Testing whether energies add for a three-term power-law potential in four dimensions

(a) A particle in four dimensions has H = −∇² + V with V = 2r² + r/2 − 4/r (ħ²/2m = 1). E₀ is its lowest energy with angular momentum ℓ = 2. Writing ψ = r²Yf(r), with Y a spherical harmonic, makes f a radial function in 8 dimensions, with ∇²f = f″ + 7f′/r and weight r⁷. Let e₁ and e₂ be the corresponding energies with V replaced by V₁ = r/2 and by V₂ = 2r² − 4/r. Prove or refute the claim E₀ ≥ e₁ + e₂.
(b) As in (a), with V = 2r² + 2r − 4/r, V₁ = −4/r and V₂ = 2r² + 2r.

Bounds are rounded outwards (lower ones down, upper ones up). Percentages and bounds on e₁ + e₂ come from the rounded numbers as printed.

(a) Adding the two Hamiltonians counts the kinetic energy twice, so the claim is not automatic. For real W(r), integrating ‖f′ + Wf‖² by parts gives H = A†A + U, with A = d/dr + W and U = V + div W − W², where div W = W′ + 7W/r (it is enough to treat f that vanish near r = 0). As A†A ≥ 0, H ≥ inf U, and a number lies under U if the difference can be written with no negative term.

For V₁. With W = a, U = r/2 − a² + 7a/r, and inf U is largest near a = 0.957. For W = 1,
  div W = 7/r and W² = 1
  U = r/2 − 1 + 7/r
  r(U − 41/15) = r²/2 − 56r/15 + 7 = (1/2)(r − 56/15)² + 7/225 ≥ 0
so e₁ ≥ 41/15 > 2.73.

For V₂. With W = br + a, U = (2 − b²)r² − 2abr + 8b − a² + (7a − 4)/r, and inf U is largest near a = 0.571 and b = 1.24. For W = 5r/4 + 4/7,
  div W = 10 + 4/r and W² = 25r²/16 + 10r/7 + 16/49
  U = 7r²/16 − 10r/7 + 474/49
  U − 17/2 = 7r²/16 − 10r/7 + 115/98 = (7/16)(r − 80/49)² + 5/686 ≥ 0
so e₂ ≥ 17/2 = 8.5.

For V. The state f = e^(−a²r²/2) has ⟨rⁿ⁺²⟩/⟨rⁿ⟩ = (n + 8)/(2a²) and ⟨r⟩ = 35√π/(32a), and kinetic energy 4a². So ⟨H⟩ = 4a² + 8/a² + 35√π/(64a) − 5√π·a/4, which has a minimum near a = 1.29, and a = 4/3 gives E₀ ≤ 64/9 + 9/2 + 105√π/256 − 5√π/3 < 9.39.

So E₀ ≤ 9.39 < 11.23 ≤ e₁ + e₂, and the claim is false. Numerically (uncertified) e₁ ≈ 2.934, e₂ ≈ 8.585 and E₀ ≈ 9.342, so the sum is off by 33% of the kinetic energy (6.64).

(b) For V₁. With W = a, U = −a² + (7a − 4)/r, and inf U is largest near a = 0.571. For W = 4/7,
  div W = 4/r and W² = 16/49
  U = −16/49
so e₁ ≥ −16/49 > −0.33.

For V₂. With W = br + a, U = (2 − b²)r² + (2 − 2ab)r + 8b − a² + 7a/r, and inf U is largest near a = 0.327 and b = 1.41. For W = 7r/5 + 2/5,
  div W = 56/5 + 14/(5r) and W² = 49r²/25 + 28r/25 + 4/25
  U = r²/25 + 22r/25 + 276/25 + 14/(5r)
  r(U − 643/45) = r³/25 + 22r²/25 − 731r/225 + 14/5 = (r − 5/3)²(r/25 + 126/125) + 2r²/375 ≥ 0
so e₂ ≥ 643/45 > 14.28.

For V. The state f = e^(−a²r²/2) has ⟨rⁿ⁺²⟩/⟨rⁿ⟩ = (n + 8)/(2a²) and ⟨r⟩ = 35√π/(32a), and kinetic energy 4a². So ⟨H⟩ = 4a² + 8/a² + 35√π/(16a) − 5√π·a/4, which has a minimum near a = 1.35, and a = 4/3 gives E₀ ≤ 64/9 + 9/2 + 105√π/64 − 5√π/3 = 209/18 − 5√π/192 < 11.57.

So E₀ ≤ 11.57 < 13.95 ≤ e₁ + e₂, and the claim is false. Numerically (uncertified) e₁ ≈ −0.327, e₂ ≈ 14.463 and E₀ ≈ 11.539, so the sum is off by 35% of the kinetic energy (7.33).